A Landau-level droplet of six spin-polarized fermions at L = 30 with second-level Coulomb repulsion: bounds from smaller clusters

Six spin-polarized fermions in the plane are restricted to one Landau level, with orbitals of angular momentum 0, 1, 2, … and total angular momentum L = 30, which leaves 110 states. A pair of relative angular momentum m (odd) has the energy V_m = [(2m − 1)!!/(2m)!!] (8m − 3)(8m − 11)/[16(2m − 1)(2m − 3)], which is 1/r in the n = 1 level, scaled. Bound the least interaction energy E.

Bounds are rounded outwards (lower ones down, upper ones up), the certificate's constant down, and the first term of each S(x) up. Gaps come from the printed numbers.

The energy is Σ V_m n_m, where n_m ≥ 0 is the mean number of pairs with that m, so conditions on the n_m bound it from below. The m of the 15 pairs sum to 6/2 times the part of L that isn't in the centre of mass, so Σ m n_m ≤ 6·30/2 = 90, a mean m ≤ 6. The optimum, on the convex hull of V_m, is n₅ = 7.5 and n₇ = 7.5, with V₅ = 1073/4096 and V₇ ≈ 0.2184, so E ≥ 7.5·(1073/4096) + 7.5·0.2184 → 3.60.

The guiding-centre structure factor at wave number √x is a mean square. Averaged over directions, that says S(x) = 3 exp(x/2) + Σ n_m L_m(x) ≥ 0, with Laguerre's L_m. With the first term rounded up, that optimum has S(0.6) ≈ 4.05 + 7.5·(−0.534) + 7.5·(−0.504) ≈ −3.7. Imposing it at 19 points up to x = 5 gives 4.06, at n₁ ≈ 2.52, n₅ ≈ 7.93, n₉ ≈ 1.12 and n₁₁ ≈ 3.43 (rounded afterwards). The rounded certificate is V_m ≥ 0.4323 − 0.0212 m + 0.0553 L_m(0.5) + 0.0748 L_m(0.6) for m = 1, 3, …, 29, so E ≥ 15·0.4323 − 0.0212·90 − 0.0553·3.86 − 0.0748·4.05 ≥ 4.06.

Clusters give another bound. Let e_k(M) be the least energy of k particles with angular momentum M. Any k of the six have the same energy per pair as the whole, and a mean internal M ≤ 30(k − 1)/5, so the lower convex hull of e_k over all M ≤ 30 bounds that energy. Only M near the mean are listed, but the hull also takes in the others, bounded by diagonalization or by the hull for k − 1.
k = 3, mean M ≤ 12: for M = 7 to 17, e₃ ≥ 1.0704, 0.9849, 0.8801, 0.8801, 0.8495, 0.7437, 0.7437, 0.7316, 0.6518, 0.6518, 0.6419. The hull rests on M = 12, so E ≥ (15/3)·0.7437 ≥ 3.71.
k = 4, mean M ≤ 18: for M = 13 to 23, e₄ ≥ 1.8956, 1.8069, 1.8069, 1.7238, 1.6782, 1.5858, 1.5858, 1.5417, 1.5102, 1.4134, 1.4134. The hull rests on M = 18, so E ≥ (15/6)·1.5858 ≥ 3.96.
k = 5, mean M ≤ 24: for M = 19 to 29, e₅ ≥ 3.0861, 2.9936, 2.9936, 2.9096, 2.8179, 2.7761, 2.697, 2.6742, 2.6184, 2.5606, 2.5345. The hull rests on M = 20 and 25, so E ≥ (15/10)·[(1/5)·2.9936 + (4/5)·2.697] ≥ 4.13.

From above, the best single configuration, in the orbitals 0, 4, 5, 6, 7, 8, has n₁, n₃, …, n₁₅ ≈ 2.53, 4.14, 2.29, 1.32, 1.60, 1.71, 1.02, 0.39 and, from all its unrounded n_m, E ≤ 4.37. Diagonalization gives 2.32, 3.49, 2.51, 2.16, 1.84, 1.40, 0.85, 0.34 and E ≤ 4.25.
bound | largest matrix | E ≥ | gap/4.25 | time
pairs | 1 | 3.60 | 15% | –
pairs and S(x) | 1 | 4.06 | 4.5% | 6 ms
k = 3 | 24 | 3.71 | 13% | 10 ms
k = 4 | 84 | 3.96 | 6.8% | 20 ms
k = 5 | 192 | 4.13 | 2.8% | 40 ms

For L = 27 to 32, the best of these methods, rerun at each L, put E in [4.34, 4.42], [4.27, 4.42], [4.20, 4.33], [4.13, 4.25], [4.06, 4.16], [4.00, 4.13].